Closed-form bounds for a C₂₄H₁₈ hydrocarbon with four hexagons in the Hubbard model

The molecule is C₂₄H₁₈, with the SMILES C(=Cc1cc2ccccc2cc1-c1ccccc1)c1ccccc1. Its 24 carbons, numbered in that order, have one π orbital each, and the 27 bonds are 1–2–…–18, 19–20–21–22–23–24, 1–19, 3–12, 5–10, 13–18 and 19–24. The Hamiltonian is H = −t Σ hᵢⱼ + U Σ nᵢ↑nᵢ↓, where hᵢⱼ = Σσ (c†ᵢσ cⱼσ + h.c.) hops along a bond. Here t = 1 and U = 2.4, so energies are in units of t.

We bracket E₀, the lowest energy of this finite lattice model with 24 π electrons, from the bond graph and its spectrum. Working figures are rounded, while bounds come from interval arithmetic.

Bounds are rounded outwards (lower ones down, upper ones up), and working figures to the nearest. Gaps and percentages come from the printed bounds.

The graph is bipartite, with the 12 atoms 1, 3, 5, 7, 9, 11, 13, 15, 17, 20, 22 and 24 on one sublattice and 12 on the other, so by Lieb's theorem the ground state has spin 0. Its adjacency matrix A has no zero eigenvalues, and the eigenvalues are ±x, where y = x² solves y¹² − 27y¹¹ + 315y¹⁰ − … + 144 = 0. So x = 2.43567, 2.14579, 2.10407, 1.79101, 1.46281, 1.31432, 1.18830, 1 (three times), 0.58251 and 0.45782. Dropping the repulsion gives E₀ ≥ −2Σx ≥ −32.965.

At half filling the repulsion equals 1.2Σ(nᵢ − 1)². Give each atom all of its repulsion and half of each hop. Its d neighbours act as one orbital with hopping √d/2, so that star's lowest energy is 0.6 − √(0.36 + d). With 18 of degree 2 and six of degree 3, E₀ ≥ −18×0.9363 − 6×1.2331 = −24.2520.

Langer and Mattis's bound splits H − 14.4 by spin, into two copies of Tσ + 0.6Σsᵢ(nᵢσ − ½), where Tσ is one spin's hopping and sᵢ = 2nᵢ,−σ − 1 = ±1 is conserved. With s the diagonal matrix of those signs, each is at least −½tr√(A² + 0.36 − 0.6(As + sA)). Changing sign on one sublattice reverses only the last term, so by concavity it can be dropped:
E₀ ≥ 14.4 − tr√(A² + 0.36) ≈ 14.4 − 2(2.5085 + 2.2281 + 2.1879 + 1.8888 + 1.5811 + 1.4448 + 1.3312 + 3×1.1662 + 0.8363 + 0.7547) = −22.1200, and the certified bound is E₀ ≥ −22.120.

For upper bounds, let the two spins fill the negative levels of −A with opposite staggered potentials ±Δ. At Δ = 0.4, with ω = √(x² + Δ²), each eigenvalue ±x contributes −x²/ω to the hopping energy and Δ/ω to the total staggered moment.

x | eigenvalues | ω | x²/ω | Δ/ω
2.43567 | 2 | 2.46830 | 2.40347 | 0.16205
2.14579 | 2 | 2.18275 | 2.10946 | 0.18326
2.10407 | 2 | 2.14175 | 2.06705 | 0.18676
1.79101 | 2 | 1.83513 | 1.74795 | 0.21797
1.46281 | 2 | 1.51651 | 1.41101 | 0.26376
1.31432 | 2 | 1.37384 | 1.25738 | 0.29115
1.18830 | 2 | 1.25382 | 1.12620 | 0.31903
1.00000 | 6 | 1.07703 | 0.92848 | 0.37139
0.58251 | 2 | 0.70662 | 0.48020 | 0.56608
0.45782 | 2 | 0.60795 | 0.34476 | 0.65795

The hopping energy is −31.46584, and the moment per atom is m = 0.330182. Each atom's double occupancy is (1 − mᵢ²)/4, and uneven moments only lower the total, so this spin-density wave's repulsion is at most 14.4(1 − m²) ≈ 12.83011, and E₀ ≤ −18.635. A self-consistent unrestricted determinant reaches −18.667, with |n↑ − n↓| = 0.47 (1), 0.45 (2), 0.44 (4), 0.40 (11), 0.37 (6), 0.36 (9), 0.33 (8, 20, 24), 0.32 (7, 22), 0.31 (12), 0.30 (3), 0.29 (21, 23), 0.28 (14, 18), 0.27 (16), 0.25 (5, 10, 15, 17, 19) and 0.22 (13) on the atoms in brackets.

The free determinant Φ can also be mixed with Σ(nᵢ↑ − ½)(nᵢ↓ − ½)Φ. Φ's bond orders pᵢⱼ = (sign A)ᵢⱼ are 0.812 (1–2), 0.434 (1–19), 0.446 (2–3), 0.658 (3–4), 0.502 (3–12), 0.565 (4–5), 0.553 (5–6), 0.507 (5–10), 0.722 (6–7), 0.603 (7–8), 0.720 (8–9), 0.558 (9–10), 0.557 (10–11), 0.684 (11–12), 0.383 (12–13), 0.614 (13–14), 0.678 (14–15), 0.659 (15–16), 0.600 (19–20), 0.682 (20–21) and 0.656 (21–22) up to symmetry. Before rounding, they have Σp⁴ = 4.390 over all pairs and Σp³ = 6.579 over bonds. By Wick's theorem the new state has norm² v = (24 + 2×4.390)/16 = 2.049, and lies (32.965 + 2×6.579)/(4v) = 5.628 above Φ. This two-state mixture has about −18.565 + 2.814 − √(2.814² + 5.76v), and gives E₀ ≤ −20.191.

With the two-state mixture, −22.120 ≤ E₀ ≤ −20.191, a gap of 9.6% of that state's binding energy from separate atoms. Redoing the closed-form constructions at other U, with Δ retuned (to 0, the free determinant, for U ≤ 2), gives:

U | E₀ ≥ | ≤ spin-density wave | ≤ two-state mixture | gap to the best of these
0.5 | −30.137 | −29.964 | −30.054 | 0.28%
1 | −27.641 | −26.964 | −27.307 | 1.2%
2 | −23.506 | −20.964 | −22.164 | 6.1%
4 | −17.715 | −12.475 | −12.530 | 41%
8 | −11.427 | −6.606 | 6.058 | 73%
16 | −6.410 | −3.356 | 42.776 | 91%